Hydrogen in a spherical cavity with a harmonic potential and a Neumann wall: Temple and Lehmann bounds

In atomic units, H = −½∇² − 1/r + ½r² acts in the 3D continuum region r < 1.5, with ∂ψ/∂r = 0 at r = 1.5. Enclose E, the lowest level with ℓ = 0. Levels are counted within that sector.

Bounds, including intermediate ones, are rounded outwards (lower ones down, upper ones up). Gaps and percentages come from the printed numbers.

If E < ρ ≤ E₂, the second level, then (H − E)(H − ρ) ≥ 0. That gives Temple's E ≥ ⟨H⟩ − variance/(ρ − ⟨H⟩) whenever ⟨H⟩ < ρ. A polynomial with one node whose local energy Hψ/ψ is proved to exceed 2.9 shows that E₂ does too. Take ρ = 2.9.

Put r = 1.5x and write the radial function as f(x). On 0 < x < 1,
  Hf = [−16x f″ − 32f′ − (48 − 81x³)f]/(72x).
The measure is x² dx, and f needs f′(1) = 0. The first three basis functions are
  f₁ = 1,  Hf₁ = −(2/3)/x + (9/8)x²
  f₂ = 2x − x²,  Hf₂ = −(8/9)/x + (2/3)x + (9/4)x³ − (9/8)x⁴
  f₃ = 3x² − 2x³,  Hf₃ = −4 + (10/3)x + (4/3)x² + (27/8)x⁴ − (9/4)x⁵
i, j | ⟨fᵢ, fⱼ⟩ | ⟨fᵢ, Hfⱼ⟩ | ⟨Hfᵢ, Hfⱼ⟩
1, 1 | 1/3 | −13/120 | 1009/4032
1, 2 | 3/10 | −4/63 | 3689/11520
2, 2 | 29/105 | −143/15120 | 857537/1995840
1, 3 | 4/15 | −109/3360 | 9607/30240
2, 3 | 1/4 | 257/10080 | 250241/570240
3, 3 | 29/126 | 43/616 | 2547047/4324320

Alone, f₁ has ⟨H⟩ = −13/40 ≈ −0.32500 and variance 0.64512. Subtracting 0.64512/3.225 ≈ 0.20004 gives E ≥ −0.526.
The 2×2 secular equation 26208ε² − 63784ε − 38187 = 0 has roots −0.49714 and 2.9310 (rounded up), so E ≤ −0.49714. Lehmann's vector, which maximizes the Temple bound, is near
  f = 4f₁ − 3f₂ = 4 − 6x + 3x²,
  Hf = −2x + (9/2)x² − (27/4)x³ + (27/8)x⁴,
with ⟨H⟩ = −99/208 ≈ −0.4760 and variance 0.07313. Subtracting 0.07313/3.376 ≈ 0.0217 gives E ≥ −0.4977.
The 3×3 secular equation ε³ − 14.5549ε² + 28.0381ε + 17.6632 ≈ 0 has roots −0.49723, 2.9306 and 12.122 (rounded up), so E ≤ −0.49723. Lehmann's vector is near
  f = 44f₁ − 33f₂ + f₃ = 44 − 66x + 36x² − 2x³,
  Hf = −4 − (56/3)x + (305/6)x² − (297/4)x³ + (81/2)x⁴ − (9/4)x⁵,
with ⟨H⟩ = −69507/142241 ≈ −0.48866 and variance 0.02954. Subtracting 0.02954/3.389 ≈ 0.00872 gives E ≥ −0.49738.

More polynomials close the gap, which is given relative to Δ = E₂ − E ≈ 3.41:
functions | Ritz upper | Temple with Ritz's vector | Lehmann lower | gap/Δ | seconds
1 | −0.32 | −0.53 | −0.53 | 0.062 | 0.002
2 | −0.49714 | −0.49901 | −0.49759 | 1.3e-4 | 0.003
3 | −0.49723 | −0.49814 | −0.49737 | 4.1e-5 | 0.004
4 | −0.4973085 | −0.4973207 | −0.4973181 | 2.8e-6 | 0.005
6 | −0.4973092460 | −0.4973092494 | −0.4973092487 | 7.9e-10 | 0.008

At ρ = 2.9, raising the lower bound from −0.49737 to −0.4973092487 closes 43% of the 3-function gap.

Local-energy bounds on the same level as the outer wall moves:
outer wall's r | lower | upper
1.05 | −1.1858 | −1.1857
1.35 | −0.6978 | −0.6977
1.5 | −0.4974 | −0.4973
1.95 | −0.0470 | −0.0469
Enlarging the cavity from 1.05 to 1.35 raises the level, which couldn't happen with ψ = 0 on that wall.